Six quantum particles joined as a network of 11 bonds: bounds from springs

Six distinguishable particles of mass 1, except that numbers 3 and 6 have mass 10, move in the two-dimensional continuum at zero total momentum. They are bonded along 13, 15, 16, 24, 25, 26, 34, 35, 36, 45, 56, and H = Σpᵢ²/2mᵢ + Σ_bonds v(r), with ħ = 1. Bound the ground-state energy E for v = −1/√r and v = r.

Bounds are rounded outwards (lower ones down, upper ones up), and the constants in their formulas in the safe direction. Percentages come from the printed numbers.

If the kinetic energy is at least Σap², with each p conjugate to its bond, then E is at least the sum of the lowest levels e(a) of ap² + v. The naive split divides each particle's 1/2m equally among its bonds. Any springs kr²/2 on the bonds give a split that wastes nothing: if their ground state has ⟨r²⟩ = D on a bond, then a = kD²/2 and p = Σₗ⟨rₗ·r⟩pₗ/⟨r²⟩ (optimized Hall–Post). In the tables D, a and e are rounded down in turn, and sums count each bond of a row. For k = 1 the normal modes' z = ω² solve (10z² − 45z + 19)(10z³ − 103z² + 305z − 264) = 0, and are 0.472, 1.58, 2.85, 4.03, 5.87, so Σω = ΣD ≈ 8.06.
bonds | naive a | D | a
13, 16 | 1/6 + 1/80 = 43/240 | 0.68641 | 0.23557
15 | 1/6 + 1/10 = 4/15 | 0.93504 | 0.43714
24 | 1/6 + 1/6 = 1/3 | 1.01174 | 0.51180
25, 45 | 1/6 + 1/10 = 4/15 | 0.92892 | 0.43144
26, 34 | 1/6 + 1/80 = 43/240 | 0.71189 | 0.25339
35, 56 | 1/80 + 1/10 = 9/80 | 0.58521 | 0.17123
36 | 1/80 + 1/80 = 1/40 | 0.28969 | 0.04196

For v = −1/√r, scaling gives e(a) ≥ −0.645655/a^(1/3). The best springs obey k ∝ 1/D^(5/4), solved by iteration (0.05 s) and rounded.
bond | naive e | e at k = 1 | tuned k | D | a | e
13 (×2) | −1.146 | −1.0455 | 0.17 | 1.6712 | 0.2373 | −1.0429
15 | −1.004 | −0.8508 | 0.1 | 2.5225 | 0.3181 | −0.9459
24 | −0.932 | −0.8072 | 0.069 | 3.3843 | 0.3951 | −0.8799
25 (×2) | −1.004 | −0.8545 | 0.086 | 2.8573 | 0.3510 | −0.9154
26 (×2) | −1.146 | −1.0204 | 0.13 | 2.0934 | 0.2848 | −0.9814
35 (×2) | −1.338 | −1.1628 | 0.21 | 1.3968 | 0.2048 | −1.0954
36 | −2.209 | −1.8581 | 1 | 0.4022 | 0.0808 | −1.4935
Summing over bonds gives E ≥ −13.413 (naive), −11.6825 (k = 1) and −11.3895 (tuned k). Parabolas α + 3.26 kr²/2 that touch v lie above it, so envelope theory gives Σα + Σω ≤ −13.891 + 3.079 × √3.26, and E ≤ −8.331. A Gaussian with variances sD has ⟨H⟩ ≤ 0.76968/s − 9.8780/s^(1/4), so E ≤ −10.926 at s = 0.211. Write it as exp(−ρ²/4s). Any function of this hyperradius ρ sees at most −0.30788∇² − 16.997/√ρ in 10 dimensions, the operator that reproduces those terms, so E ≤ −11.032. A sum of 50 Gaussians reaches −11.199 (13 s).
Thus −11.3895 ≤ E ≤ −11.199. Relative to the best upper bound, the three splits fall short by 20%, 4.3% and 1.7%, and the envelope misses by 26%. Tuning the springs closes 61% of the gap left at k = 1.

For v = r, scaling gives e(a) ≥ 1.73721 a^(1/3). The best springs obey k ∝ 1/√D, solved by iteration (0.05 s) and rounded.
bond | naive e | e at k = 1 | tuned k | D | a | e
13 (×2) | 0.979 | 1.07289 | 0.61 | 0.88363 | 0.23814 | 1.07678
15 | 1.118 | 1.31843 | 0.51 | 1.24403 | 0.39464 | 1.27424
24 | 1.204 | 1.38958 | 0.48 | 1.40958 | 0.47685 | 1.35720
25 (×2) | 1.118 | 1.31268 | 0.51 | 1.26591 | 0.40864 | 1.28913
26 (×2) | 0.979 | 1.09929 | 0.59 | 0.94735 | 0.26475 | 1.11548
35 (×2) | 0.838 | 0.96467 | 0.66 | 0.74601 | 0.18365 | 0.98745
36 | 0.507 | 0.60366 | 1 | 0.32853 | 0.05396 | 0.65646
Summing over bonds gives E ≥ 10.657 (naive), 12.21073 (k = 1) and 12.22558 (tuned k). Parabolas α + 2.1 kr²/2 that touch v lie above it, so envelope theory gives Σα + Σω ≤ 4.444 + 6.112 × √2.1, and E ≤ 13.302. A Gaussian with variances sD has ⟨H⟩ ≤ 1.5279/s + 13.386 √s, so E ≤ 12.272 at s = 0.374. Functions of its hyperradius see at most −0.61116∇² + 4.3401 ρ in 10 dimensions, so E ≤ 12.259. A sum of 50 Gaussians reaches 12.245 (14 s).
Thus 12.22558 ≤ E ≤ 12.245. Relative to the best upper bound, the three splits fall short by 13%, 0.28% and 0.16%, and the envelope misses by 8.6%. Tuning the springs closes 43% of the gap left at k = 1.